Ground state of 3 logarithmic charges on the interval (−1, 2) beside 3 fixed charges

3 classical unit charges move on the interval (−1, 2), with the pair energy −ln|x − x′|. Each also has the energy U(x) = −2 ln|x + 1| − 2 ln|x| − (3/2) ln|x − 2|, from a charge 2 fixed at −1, a charge 2 fixed at 0 and a charge 3/2 fixed at 2. Find the lowest energy E₀, and how many charges lie on each side of 0.

Bounds, including the cost of any other n, are rounded outwards (lower ones down, upper ones up). Gaps come from the printed bounds.

With the order fixed, and the number n of charges left of 0, every term is convex, so the energy lies above its tangent plane and a stationary point is that sector's minimum. Following Stieltjes, let y = Π(x − x_i). The force on x_i from the other mobile charges is y″/(2y′), and must equal U′ = −2/(x + 1) − 2/x − (3/2)/(x − 2). So (x³ − x² − 2x)y″ + (11x² − 9x − 8)y′ vanishes at all 3 zeros of y, and is a multiple of y. The leading power fixes the factor as 39x + λ, with λ still free.

Moving 39xy to the left leaves a tridiagonal eigenvalue problem for λ:
1 ↦ −39x
x ↦ −28x² − 9x − 8
x² ↦ −15x³ − 20x² − 20x
x³ ↦ −33x³ − 36x²
The leading minors of λ minus this matrix, by the three-term recursion, are
λ
λ² + 9λ − 312
λ³ + 29λ² − 692λ − 6240
λ⁴ + 62λ³ − 275λ² − 33936λ − 37440

The last has 4 real roots. Each gives a y with a different n, as isolating its zeros in interval arithmetic shows, so every sector is covered. Σx and E use the unrounded zeros.
λ | Σx | zeros | n | E, at least
−56.422 | −1.561 | −0.778, −0.525, −0.259 | 3 | 8.8013
−26.719 | 0.419 | −0.71, −0.386, 1.515 | 2 | 1.3351
−1.116 | 2.126 | −0.597, 1.08, 1.643 | 1 | −2.216665
22.257 | 3.684 | 0.712, 1.263, 1.709 | 0 | −2.225086
Each sector attains its E, so −2.225086 ≤ E₀ ≤ −2.225085, with n = 0. Any other n costs at least 0.0084 more. For n = 0, y ≈ x³ − 3.684x² + 4.274x − 1.536.

Cluster bounds, for comparison. Averaging over all subsets of m charges, E is 6/(m(m − 1)) times the mean energy of a subset in the weaker field tU, with t = (m − 1)/2. The same equation gives a subset's minimum. The last column is the gap per pair, relative to the unit coupling.
m | t | best positions | minimum | factor | lower bound | gap
2 | 1/2 | 0.802, 1.652 | −1.02686 | 3 | −3.081 | 29%